Squares of differential operators for a quartic dispersion

(a) On the line, with p = −i d/dx, let H = p⁴ + (1/2)px²p + (1/2)x⁴ − 4x². Enclose E₀, the infimum of ⟨H⟩.
(b) As in (a), with H = p⁴ + 2px²p + (1/2)x⁴ − 4x².
(c) As in (a), with H = p⁴ + 4px²p + (1/2)x⁴ − 4x².

Bounds are rounded outwards (lower ones down, upper ones up). Gaps and percentages come from the rounded numbers as printed.

(a) H is real, so take ψ real. Products are reduced by parts: ∫fψψ′ = −½∫f′ψ², ∫fψ′ψ″ = −½∫f′ψ′² and ∫fψψ″ = ∫(½f″ψ² − fψ′²).

The squares
  ‖ψ″ − (1/4)x²ψ + ψ‖² = ⟨p⁴ + (1/2)px²p − 2p² + (1/16)x⁴ − (1/2)x² + 1/2⟩
  (7/16)‖x²ψ − 4ψ‖² = ⟨(7/16)x⁴ − (7/2)x² + 7⟩
  2‖ψ′‖² = ⟨2p²⟩
add up to ⟨H + 15/2⟩, so E₀ ≥ −15/2 = −7.5.

Mixing xψ′ into the squares does better:
  ‖ψ″ + (27/40)x²ψ + (53/40)xψ′ − (13/20)ψ‖² = ⟨p⁴ + (649/1600)px²p − (1/40)p² + (729/1600)x⁴ − (5697/1600)x² + 2107/800⟩
  (71/1600)‖x²ψ + (89/71)xψ′ − (218/71)ψ‖² = ⟨(7921/113600)px²p + (71/1600)x⁴ − (703/1600)x² + 33463/56800⟩
  (7/284)‖xψ′ + (2/7)ψ‖² = ⟨(7/284)px²p − 5/994⟩
  (1/40)‖ψ′‖² = ⟨(1/40)p²⟩
These add up to ⟨H + 901/280⟩, so E₀ ≥ −901/280 > −3.218.

The state e^(−x²/4) has ⟨p⁴⟩ = 3/16, ⟨px²p⟩ = 3/4, ⟨x⁴⟩ = 3 and ⟨x²⟩ = 1, so E₀ ≤ 3/16 + 3/8 + 3/2 − 4 = −31/16 < −1.937.

The state (1 + x²)e^(−x²/3) has ⟨p⁴⟩ = 115/201, ⟨px²p⟩ = 417/268, ⟨x⁴⟩ = 12177/1072 and ⟨x²⟩ = 669/268, so E₀ ≤ 115/201 + 417/536 + 12177/2144 − 669/67 = −19009/6432 < −2.955.

So −3.218 ≤ E₀ ≤ −2.955, a gap of 5.7% of the height above the least value of H's Weyl symbol (4.63). Numerically (uncertified) E₀ ≈ −3.1168. On the same scale the lower bounds −7.500 and −3.218 miss it by 95% and 2.2%, and the upper bounds −1.937 and −2.955 by 25% and 3.5%.

(b) The squares
  ‖ψ″ − (7/10)x²ψ + (57/20)ψ‖² = ⟨p⁴ + (7/5)px²p − (57/10)p² + (49/100)x⁴ − (399/100)x² + 2689/400⟩
  (1/100)‖x²ψ − (11/2)ψ‖² = ⟨(1/100)x⁴ − (11/100)x² + 121/400⟩
  (3/5)‖xψ′‖² = ⟨(3/5)px²p⟩
  (57/10)‖ψ′ + (5/38)xψ‖² = ⟨(57/10)p² + (15/152)x² − 3/4⟩
  (1/760)‖xψ‖² = ⟨(1/760)x²⟩
add up to ⟨H + 251/40⟩, so E₀ ≥ −251/40 = −6.275.

Mixing xψ′ into the squares does better:
  ‖ψ″ + (7/10)x²ψ + (9/5)xψ′ − (3/20)ψ‖² = ⟨p⁴ + (46/25)px²p − (3/2)p² + (49/100)x⁴ − (399/100)x² + 677/400⟩
  (1/100)‖x²ψ + 4xψ′ − (3/4)ψ‖² = ⟨(4/25)px²p + (1/100)x⁴ − (27/200)x² + 57/1600⟩
  (3/2)‖ψ′ + (4/15)xψ‖² = ⟨(3/2)p² + (8/75)x² − 2/5⟩
  (11/600)‖xψ‖² = ⟨(11/600)x²⟩
These add up to ⟨H + 85/64⟩, so E₀ ≥ −85/64 > −1.329.

The state e^(−x²/6) has ⟨p⁴⟩ = 1/12, ⟨px²p⟩ = 3/4, ⟨x⁴⟩ = 27/4 and ⟨x²⟩ = 3/2, so E₀ ≤ 1/12 + 3/2 + 27/8 − 6 = −25/24 < −1.041.

The state (1 + x²/3)e^(−x²/3) has ⟨p⁴⟩ = 11/81, ⟨px²p⟩ = 35/36, ⟨x⁴⟩ = 91/16 and ⟨x²⟩ = 55/36, so E₀ ≤ 11/81 + 35/18 + 91/32 − 55/9 = −3077/2592 < −1.187.

So −1.329 ≤ E₀ ≤ −1.187, a gap of 2.5% of the height above the least value of H's Weyl symbol (5.77). Numerically (uncertified) E₀ ≈ −1.2260. On the same scale the lower bounds −6.275 and −1.329 miss it by 88% and 1.8%, and the upper bounds −1.041 and −1.187 by 3.2% and 0.68%.

(c) The squares
  ‖ψ″ − (11/16)x²ψ + (23/8)ψ‖² = ⟨p⁴ + (11/8)px²p − (23/4)p² + (121/256)x⁴ − (253/64)x² + 441/64⟩
  (7/256)‖x²ψ − (22/7)ψ‖² = ⟨(7/256)x⁴ − (11/64)x² + 121/448⟩
  (21/8)‖xψ′‖² = ⟨(21/8)px²p⟩
  (23/4)‖ψ′ + (3/23)xψ‖² = ⟨(23/4)p² + (9/92)x² − 3/4⟩
  (5/184)‖xψ‖² = ⟨(5/184)x²⟩
add up to ⟨H + 359/56⟩, so E₀ ≥ −359/56 > −6.411.

Mixing xψ′ into the squares does better:
  ‖ψ″ + (7/10)x²ψ + (23/10)xψ′ + (11/30)ψ‖² = ⟨p⁴ + (389/100)px²p − (91/30)p² + (49/100)x⁴ − (259/60)x² + 311/450⟩
  (1/100)‖x²ψ + (7/3)xψ′ − (2/3)ψ‖² = ⟨(49/900)px²p + (1/100)x⁴ − (1/12)x² + 1/50⟩
  (1/18)‖xψ′ + (7/10)ψ‖² = ⟨(1/18)px²p − 7/600⟩
  (91/30)‖ψ′ + (33/91)xψ‖² = ⟨(91/30)p² + (363/910)x² − 11/10⟩
  (1/910)‖xψ‖² = ⟨(1/910)x²⟩
These add up to ⟨H − 721/1800⟩, so E₀ ≥ 721/1800 > 0.400.

The state e^(−x²/6) has ⟨p⁴⟩ = 1/12, ⟨px²p⟩ = 3/4, ⟨x⁴⟩ = 27/4 and ⟨x²⟩ = 3/2, so E₀ ≤ 1/12 + 3 + 27/8 − 6 = 11/24 < 0.459.

So 0.400 ≤ E₀ ≤ 0.459, a gap of 0.92% of the height above the least value of H's Weyl symbol (6.44). Numerically (uncertified) E₀ ≈ 0.4350. On the same scale the lower bounds −6.411 and 0.400 miss it by 106% and 0.54%, and the upper by 0.37%.